Beyond T2 with three-electron density matrices: H₃POH⁺ with P–O at 2.7 Å, (6e, 6o)

The model geometry is Cs, with these bond lengths in Å: P–O 1.57; O–H1 0.97; P–H2 1.40; P–H3, P–H4 1.40. Angles: H2–P–O 105°, H3–P–O 113°, H1–O–P 123°. Dihedrals: H3–P–O–H1 61°, H2–P–O–H1 180°. From there P–O is set to 2.7 Å, the pieces moving rigidly. H is the Coulomb Hamiltonian of 6 electrons in the 6 natural orbitals of a ¹A′ CASSCF/def2-SVP solution, with 10 inner orbitals (8 a′, 2 a″) kept full. This finite model is defined by its integrals in double precision, and its lower bounds say nothing about the continuum.

Orbitals (Cs labels; main atomic weights):
1 (a′): σ(P–H3, P–H4); H3/H4 1s 38%, P 3s 29%
2 (a″): σ(P–H3, P–H4); H3/H4 1s 49%, P 3p 48%
3 (a′): σ(P–O); O 2p 50%, P 3p 41%
4 (a′): σ*(P–O); O 2p 50%, P 3p 40%
5 (a′): σ*(P–H3, P–H4); H3/H4 1s 54%, P 3p 24%
6 (a″): σ*(P–H3, P–H4); H3/H4 1s 48%, P 3p 47%

The determinant Φ with occupations |222000⟩ lies at −417.2681 hartree. E is H's lowest singlet eigenvalue, in millihartree (mEh) from there, and −E will be called the correlation energy. How much of the gap that the two-electron conditions leave do the four three-electron conditions close, and which of them matter?

Energy bounds are rounded outwards (lower ones down, upper ones up). The gaps and percentages that follow come from the printed numbers.

⟨H⟩ is linear in the one- and two-electron density matrices (the moments), so its minimum under conditions that every state obeys is a lower bound, here certified in interval arithmetic. The minimizing moments are called the optimum. With annihilators a, occupations n = a†a and their total N, ⟨B†B⟩ ≥ 0 for any linear combination B of monomials aa (D), a†a† (Q) or a†a (G). For aaa (T1) or a†aa (T2), the three-electron terms cancel in ⟨B†B + BB†⟩ ≥ 0. The moments are spin-invariant, and obey the sum rules ⟨X(N − 6)⟩ = ⟨XS_z⟩ = 0 for X = 1 or a†a.

Full CI (95 ¹A′ functions) gives a state Ψ with the leading weights |222000⟩ 0.725, |220200⟩ 0.254, |112011⟩ 0.0053, |202002⟩ 0.0027, |202020⟩ 0.0023, |022020⟩ 0.0019. Ψ proves E ≤ −151.7616 and is numerically exact, so a lower bound's gap to that is its own slack. With two-electron moments alone:
conditions | E ≥ | gap | gap over −E | seconds
DQG | −156.41 | 4.6484 | 3.1% | 0.1
DQG+T1 | −152.366 | 0.6044 | 0.40% | 0.2
DQG+T1+T2 | −151.8091 | 0.0475 | 0.031% | 0.9

T1 and T2 each ask only that a sum of two squares be positive. With three-electron moments as further unknowns, each square can be held positive alone: ⟨B†B⟩ ≥ 0 for B of type aaa (D3) and a†a†a† (Q3), which add up to T1, and a†aa (E3) and a†a†a (F3), which add up to T2. The sum rules, now also with X = a†a†aa, tie the 20 electron triples to the 15 pairs. The unknowns grow from 204 to 1,579, and the new conditions are matrices of these sizes, by spatial symmetry.
operators | a′ | a″
D3, Q3, spin 1/2 | 36 | 34
D3, Q3, spin 3/2 | 8 | 12
E3, F3, spin 1/2 | 112 | 104
E3, F3, spin 3/2 | 44 | 46

Each line below adds some of them to DQG+T1+T2. An eigenvalue is the least value of a condition's mean square over B with coefficients of norm 1, and the last column has those below −10⁻⁵ of the conditions left out, at the optimum found. That optimum is uncertified. Its three-electron moments do not enter ⟨H⟩ and need not be unique, so one violated inequality can sometimes be mended at no cost, even where the whole condition cannot.
added | E ≥ | gap over −E | share of the DQG+T1+T2 gap closed | seconds | eigenvalues
D3 and Q3 | −151.8069 | 0.030% | 4.6% | 5.1 | E3 −0.0018, F3 −0.0018
E3 | −151.7744 | 0.0084% | 73% | 6.9 | Q3 −0.00015, F3 −0.00019
F3 | −151.7751 | 0.0089% | 72% | 7.0 | D3 −0.00013, E3 −0.00016
E3 and F3 | −151.7630 | 0.00092% | 97% | 8.6 | –
all four | −151.7628 | 0.00079% | 97% | 11 | –

With D3 and Q3, the optimum violates E3, for example on orbitals 1, 2 [σ(P–H3, P–H4)], 3 [σ(P–O)], 4 [σ*(P–O)] and 5, 6 [σ*(P–H3, P–H4)]. Take B₁ = a†₄↓a₃↓a₂↑, B₂ = a†₃↑a₄↑a₂↑ and B₃ = a†₁↑a₆↑a₅↑.
rounded mean of | Ψ | optimum
B₁†B₁ = n₂↑n₃↓(1−n₄↓) = n₂↑n₃↓ − n₂↑n₃↓n₄↓ | 0.7306 | 0.7306
B₂†B₂ = n₂↑(1−n₃↑)n₄↑ | 0.2561 | 0.2562
B₃†B₃ = (1−n₁↑)n₅↑n₆↑ | 0.0001 | 0.0001
B₁†B₂ = n₂↑a†₃↑a†₃↓a₄↓a₄↑ | −0.4320 | −0.4321
B₁†B₃ = a†₂↑a†₃↓a₄↓a†₁↑a₆↑a₅↑ = −a†₁↑a†₂↑a†₃↓a₆↑a₅↑a₄↓ | 0.0001 | −0.0022
B₂†B₃ = a†₂↑a†₄↑a₃↑a†₁↑a₆↑a₅↑ = −a†₁↑a†₂↑a†₄↑a₆↑a₅↑a₃↑ | −0.0001 | 0.0001
For B = 3B₁ + 5B₂ + 7B₃, the last column gives ⟨B†B⟩ = 9×0.7306 + 25×0.2562 + 49×0.0001 − 30×0.4321 − 42×0.0022 + 70×0.0001 = −0.0631, against 0.0200 in Ψ. T2 lets this pass, because the optimum's ⟨BB†⟩ is about 48, which makes up for it. Imposing this 3×3 block alone gains next to nothing.

The optima can be compared with Ψ. In this selection, n with no arrow counts both spins, and S is an orbital's spin.
rounded mean of | Ψ | all four | DQG+T1+T2 | DQG
n₁ | 1.983 | 1.983 | 1.983 | 1.980
n₂ | 1.975 | 1.975 | 1.975 | 1.972
n₃ | 1.480 | 1.480 | 1.480 | 1.484
n₄ | 0.521 | 0.521 | 0.521 | 0.517
n₅ | 0.022 | 0.022 | 0.022 | 0.024
n₆ | 0.019 | 0.019 | 0.019 | 0.023
a†₄↑a†₄↓a₃↓a₃↑ | −0.437 | −0.437 | −0.437 | −0.436
a†₆↑a†₆↓a₂↓a₂↑ | −0.061 | −0.061 | −0.061 | −0.067
a†₅↑a†₅↓a₂↓a₂↑ | −0.055 | −0.055 | −0.055 | −0.062
S₁·S₂ | −0.006 | −0.006 | −0.006 | −0.005
S₅·S₆ | −0.006 | −0.006 | −0.006 | −0.004

So −151.7628 ≤ E ≤ −151.7616. The three-electron conditions divide the gap by about 0.0475/0.0012 = 40, for 12 times the run time.